Four estimates tested against bounds for the Ising model in a tilted field on a square

The bonds ⟨ij⟩ are 1–2, 1–4, 2–3, 3–4. With Pauli matrices, H = Σ J ZᵢZⱼ − Σ h Xᵢ − Σ b Zᵢ. On which side of the lowest eigenvalue E₀ do the usual estimates from three moments of a state φ fall?
  (a) J = −1; h = 3; b = 3; φ is spread over all configurations
  (b) J = 1; h = 4; b = 1; φ is spread over all configurations
  (c) J = 2; h = 3; b = 2; φ is built from a configuration of lowest energy

Bounds are rounded outwards (lower ones down, upper ones up), while estimates and Ritz values are rounded to the nearest. Percentages come from the rounded numbers as printed.

(a) No off-diagonal element is positive, so by Perron–Frobenius some ground state is nonnegative and has every symmetry. Up to the site permutations (1 2 3 4) and (1 3), the amplitudes (with their weights) are ψ₁ on ↑↑↑↑ (1), ψ₂ on ↓↑↑↑ (4), ψ₃ on ↓↓↑↑ (4), ψ₄ on ↓↑↓↑ (2), ψ₅ on ↓↓↓↑ (4), ψ₆ on ↓↓↓↓ (1). The weight w counts the configurations that share an amplitude. H is symmetric for the squared norm Σ wψ², and ⟨H⟩ = Σ wψ(Hψ)/Σ wψ². On the amplitudes, H acts as
  (Hψ)₁ = −16ψ₁ − 12ψ₂
  (Hψ)₂ = −3ψ₁ − 6ψ₂ − 6ψ₃ − 3ψ₄
  (Hψ)₃ = −6ψ₂ − 6ψ₅
  (Hψ)₄ = −6ψ₂ + 4ψ₄ − 6ψ₅
  (Hψ)₅ = −6ψ₃ − 3ψ₄ + 6ψ₅ − 3ψ₆
  (Hψ)₆ = −12ψ₅ + 8ψ₆

φ = (1, 1, 1, 1, 1, 1) has Hφ = (−28, −18, −12, −8, −6, −4) and H²φ = (664, 288, 144, 112, 72, 40). Its means of H, H² and H³ are −192/16, 2944/16, −49920/16, so its energy is η = −12, with variance σ² = 40 and third central moment κ = 48. In the span of φ and Hφ, the Ritz values are η + y ± √(y² + σ²) with y = κ/(2σ²), here −57/5 ± √(9/25 + 40) ≈ −17.753, −5.047, and φ's squared overlap with the lower state is p = [1 + y/√(y² + σ²)]/2 ≈ 0.547.

For any positive ψ, the lowest level is a weighted average of the entry-by-entry ratios Hψ/ψ, as the overlap of ψ with that nonnegative ground state shows. So the least ratio is a lower bound (Barta), while ⟨H⟩ is an upper bound. ψ = (48, 14, 5, 5, 2, 1) gives Hψ = (−936, −273, −96, −76, −36, −16), with ratios −19.5, −19.5, −19.2, −15.2, −18, −16. The least gives E₀ ≥ −39/2 = −19.5, and ⟨H⟩ = (−44928 − 15288 − 1920 − 760 − 288 − 16)/(2304 + 784 + 100 + 50 + 16 + 1) ≤ −19.4162.

Hence −19.5 ≤ E₀ ≤ −19.4162, a gap of 2.5% of the trial energy's depth below the best unsymmetrized configuration (at −16). Numerically (uncertified) E₀ ≈ −19.4315, so the lower bound has 82% of the slack.

Set against that enclosure, the estimates from φ (with the Ritz values and p unrounded) are
  Weinstein, η − σ: −18.325, above E₀
  Temple, η − σ²/(β − η) with the upper Ritz value for β: −17.753, above E₀
  Davidson, which multiplies the lower Ritz value's gain on η by 2 − p: −20.358, below E₀
  connected moments, η − σ⁴/κ: −45.333, below E₀
Temple's formula has returned the lower Ritz value, an upper bound: it needs a β that is at most the second level. Weinstein's interval η ± σ always holds some level, but here not the lowest.

(b) Now
  (Hψ)₁ = −16ψ₂
  (Hψ)₂ = −4ψ₁ − 2ψ₂ − 8ψ₃ − 4ψ₄
  (Hψ)₃ = −8ψ₂ − 8ψ₅
  (Hψ)₄ = −8ψ₂ − 4ψ₄ − 8ψ₅
  (Hψ)₅ = −8ψ₃ − 4ψ₄ + 2ψ₅ − 4ψ₆
  (Hψ)₆ = −16ψ₅ + 8ψ₆

φ = (1, 1, 1, 1, 1, 1) has Hφ = (−16, −18, −16, −20, −14, −8) and H²φ = (288, 308, 256, 336, 212, 160). Its means of H, H² and H³ are −256/16, 4224/16, −69760/16, so η = −16, with σ² = 8 and κ = 120. The Ritz values are −17/2 ± √(225/4 + 8) ≈ −16.516, −0.484, and p ≈ 0.968.

ψ = (30, 31, 25, 33, 21, 14) gives Hψ = (−496, −514, −416, −548, −346, −224), with ratios of about −16.53, −16.58, −16.64, −16.61, −16.48, −16. The least gives E₀ ≥ −16.64, and ⟨H⟩ = (−14880 − 63736 − 41600 − 36168 − 29064 − 3136)/(900 + 3844 + 2500 + 2178 + 1764 + 196) ≤ −16.5686.

Hence −16.64 ≤ E₀ ≤ −16.5686, a gap of 0.57% of the trial energy's depth below the best unsymmetrized configuration (at −4). Numerically E₀ ≈ −16.5691, so the lower bound has over 99% of the slack.

Set against that enclosure, the estimates from φ (with the Ritz values and p unrounded) are
  Weinstein: −18.828, below E₀
  Temple: −16.516, above E₀
  Davidson: −16.532, above E₀
  connected moments: −16.533, above E₀

(c) Now
  (Hψ)₁ = −12ψ₂
  (Hψ)₂ = −3ψ₁ − 4ψ₂ − 6ψ₃ − 3ψ₄
  (Hψ)₃ = −6ψ₂ − 6ψ₅
  (Hψ)₄ = −6ψ₂ − 8ψ₄ − 6ψ₅
  (Hψ)₅ = −6ψ₃ − 3ψ₄ + 4ψ₅ − 3ψ₆
  (Hψ)₆ = −12ψ₅ + 16ψ₆

φ = (0, 0, 0, 1, 0, 0) has Hφ = (0, −3, 0, −8, −3, 0) and H²φ = (36, 36, 36, 100, 12, 36). Its means of H, H² and H³ are −16/2, 200/2, −2176/2, so η = −8, with σ² = 36 and κ = 288. The Ritz values are −4 ± √(16 + 36) ≈ −11.211, 3.211, and p ≈ 0.777.

ψ = (31, 37, 23, 51, 17, 7) gives Hψ = (−444, −532, −324, −732, −244, −92), with ratios of about −14.32, −14.38, −14.09, −14.35, −14.35, −13.14. The least gives E₀ ≥ −532/37 ≥ −14.3784, and ⟨H⟩ = (−13764 − 78736 − 29808 − 74664 − 16592 − 644)/(961 + 5476 + 2116 + 5202 + 1156 + 49) ≤ −14.3187.

Hence −14.3784 ≤ E₀ ≤ −14.3187, a gap of 0.94% of the trial energy's depth below the best unsymmetrized configuration (at −8). Numerically E₀ ≈ −14.3195, so the lower bound has 99% of the slack.

Set against that enclosure, the estimates from φ (with the Ritz values and p unrounded) are
  Weinstein: −14.000, above E₀
  Temple: −11.211, above E₀
  Davidson: −11.926, above E₀
  connected moments: −12.500, above E₀